Handy–Bessis bounds for the double well 0.25x⁸ − 0.1x⁶

A particle on the whole line has H = p² + V, with V = 0.25x⁸ − 0.1x⁶ and ħ = 2m = 1. V has local minima of −6.75×10⁻⁴ at x ≈ ±0.548; a local maximum of 0 at x = 0. Bound the lowest level, E₀.

Bounds, including derived ones, are rounded outwards (lower ones down, upper ones up). Widths come from the printed numbers.

The lowest state has no node, so μₜ = ∫xᵗψ dx are the moments of a positive measure. For a test function h, (H − E)h = R with
  R = −h″ + (0.25x⁸ − 0.1x⁶ − E)h.
At E = E₀, ∫Rψ dx = 0. Taking h = xᵗ for even t gives
  0.25μₜ₊₈ − 0.1μₜ₊₆ − Eμₜ − t(t − 1)μₜ₋₂ = 0
With μ₀ = 1, in terms of E, μ₂, μ₄ and μ₆,
  μ₈ = 4E + 0.4μ₆
  μ₁₀ = 8 + 1.6E + 4Eμ₂ + 0.16μ₆
  μ₁₂ = 3.2 + 0.64E + 48μ₂ + 1.6Eμ₂ + 4Eμ₄ + 0.064μ₆
  μ₁₄ = (800 + 160E + 12000μ₂ + 400Eμ₂ + 75000μ₄ + 1000Eμ₄ + 16μ₆ + 2500Eμ₆)/625
  μ₁₆ = (1600 + 320E + 50000E² + 24000μ₂ + 800Eμ₂ + 150000μ₄ + 2000Eμ₄ + 700032μ₆ + 10000Eμ₆)/3125

Their Hankel matrix must be positive. For instance,
  μ₄μ₈ − μ₆² = 4Eμ₄ + 0.4μ₄μ₆ − μ₆² ≥ 0
  μ₆μ₁₀ − μ₈² = −16E² + 8μ₆ − 1.6Eμ₆ + 4Eμ₂μ₆ ≥ 0
Where that fails, some h has R > 0, which the integral above forbids at E₀. At E = 0.5,
  h = x⁴ − 10x² + 28
  h″ = 12x² − 20
  R = 0.25x¹² − 2.6x¹⁰ + 8x⁸ − 2.8x⁶ − 0.5x⁴ − 7x² + 6
R is positive, with minimum 1.1 at x ≈ ±0.930. As h > 0 too, the local energy E + R/h exceeds E, and E₀ > 0.5 (Barta).
At E = 0.8,
  h = x¹⁰ + 2000x⁶ + 3000x⁴ − 97000x² + 240000
  h″ = 90x⁸ + 60000x⁴ + 36000x² − 194000
  R = 0.25x¹⁸ − 0.1x¹⁶ + 500x¹⁴ + 550x¹² − 24550.8x¹⁰ + 69610x⁸ − 25600x⁶ − 62400x⁴ + 41600x² + 2000
R is positive, with minimum 1700 at x ≈ ±0.988. Also h > 0, so E₀ > 0.8.
At E = 1.2,
  h = x⁶ − 20x⁴ + 140x² − 240
  h″ = 30x⁴ − 240x² + 280
  R = 0.25x¹⁴ − 5.1x¹² + 37x¹⁰ − 74x⁸ + 22.8x⁶ − 6x⁴ + 72x² + 8
R is positive, with minimum 8.0 at x = 0. Here h changes sign at x ≈ ±1.58. Kept only where h < 0, so that hR < 0, the test function is a trial state of energy below E, so E₀ < 1.2.
At E = 0.97,
  h = x⁸ − 9x⁶ + 190x² − 430
  h″ = 56x⁶ − 270x⁴ + 380
  R = 0.25x¹⁶ − 2.35x¹⁴ + 0.9x¹² + 47.5x¹⁰ − 127.47x⁸ − 4.27x⁶ + 270x⁴ − 184.3x² + 37.1
R is positive, with minimum 3.5 at x ≈ ±0.625. Here h changes sign at x ≈ ±1.88, so E₀ < 0.97.
The table has the best bounds found as more moments are used, each with an exactly checked h. Diagonalization guides the search for E. The interval's width is relative to the first excitation energy, E₁ − E₀ ≈ 2.56.

moments up to | largest parity block | E₀ | width | seconds
x⁸ | 3 | ≥ −0.1 | — | 0.02
x¹⁰ | 3 | ≥ −0.1 | — | 0.03
x¹² | 4 | ≥ 0.63 | — | 0.03
x¹⁴ | 4 | [0.81, 1.11] | 0.12 | 0.03
x¹⁶ | 5 | [0.81, 0.95] | 0.055 | 0.03
x²⁰ | 6 | [0.869, 0.902] | 0.013 | 0.04
x²⁴ | 7 | [0.875, 0.8826] | 0.0030 | 0.05
x²⁸ | 8 | [0.88133, 0.8826] | 5.0×10⁻⁴ | 0.07
x³² | 9 | [0.88134, 0.881556] | 8.4×10⁻⁵ | 0.08
x⁴⁰ | 11 | [0.8815105, 0.8815152] | 1.8×10⁻⁶ | 0.1

Any positive factor may multiply both the measure and the test function, which changes the recursion. With moments up to x¹⁴, and factors scaled to the diagonalized state's size:

factor | E₀ | width
exp(−0.3x²) | [0.76, 1.15] | 0.15
exp(−0.7x²) | [0.62, 0.98] | 0.14
exp(−2x²) | [0.71, 1.5] | 0.31
exp(−0.14x⁴) | [0.63, 0.99] | 0.14
exp(−0.4x⁴) | [−81.3, 1.04] | 32
exp(−x⁴) | ≤ 1.6 | —

None of these factors narrows the interval.

Perturbation theory about the oscillator 1.96x², whose lowest state is exp(−0.7x²), multiplies that state by 1 + h₁ + h₂ + …, with
  h₁ = (5351x² − 2625x⁴ − 980x⁶ − 350x⁸)/31360
Its partial sums, of the terms as rounded, compare with the best bounds on E₀ as follows.

order | energy term | sum | (sum − nearer bound)/(E₁ − E₀)
0 and 1 | 16601/15680 ≈ 1.059 | 1.059 | 0.069
2 | ≈ −2.096 | −1.037 | −0.75
3 | ≈ 80.587 | 79.550 | 31

Let E* be the lowest level for odd states. With test functions x h,
  R = −h″ − 2x⁻¹h′ + (0.25x⁸ − 0.1x⁶ − E)h
  0.25μₜ₊₈ − 0.1μₜ₊₆ − Eμₜ − t(t + 1)μₜ₋₂ = 0
  μ₈ = 4E + 0.4μ₆
  μ₁₀ = 24 + 1.6E + 4Eμ₂ + 0.16μ₆
  μ₁₂ = 9.6 + 0.64E + 80μ₂ + 1.6Eμ₂ + 4Eμ₄ + 0.064μ₆
At E = 3.24,
  h = x¹⁰ − 20x⁸ + 70x⁶ + 1000x⁴ − 7300x² + 13370
  h′ = 10x⁹ − 160x⁷ + 420x⁵ + 4000x³ − 14600x
  h″ = 90x⁸ − 1120x⁶ + 2100x⁴ + 12000x² − 14600
  R = 0.25x¹⁸ − 5.1x¹⁶ + 19.5x¹⁴ + 243x¹² − 1928.24x¹⁰ + 4027.3x⁸ − 123.8x⁶ − 6180x⁴ + 3652x² + 481.2
R is positive, with minimum 78 at x ≈ ±1.09. Also h > 0, so E* > 3.24.
At E = 3.56,
  h = x⁸ − 5x⁶ − 40x⁴ + 316x² − 558
  h′ = 8x⁷ − 30x⁵ − 160x³ + 632x
  h″ = 56x⁶ − 150x⁴ − 480x² + 632
  R = 0.25x¹⁶ − 1.35x¹⁴ − 9.5x¹² + 83x¹⁰ − 174.66x⁸ + 1.6x⁶ + 352.4x⁴ − 324.96x² + 90.48
R is positive, with minimum 6.0 at x ≈ ±0.780. Here h changes sign at x ≈ ±1.96, so E* < 3.56.
Moments up to x⁴⁰ put E* in [3.4380714, 3.438084], and E* − E₀ in [2.5565562, 2.5565735].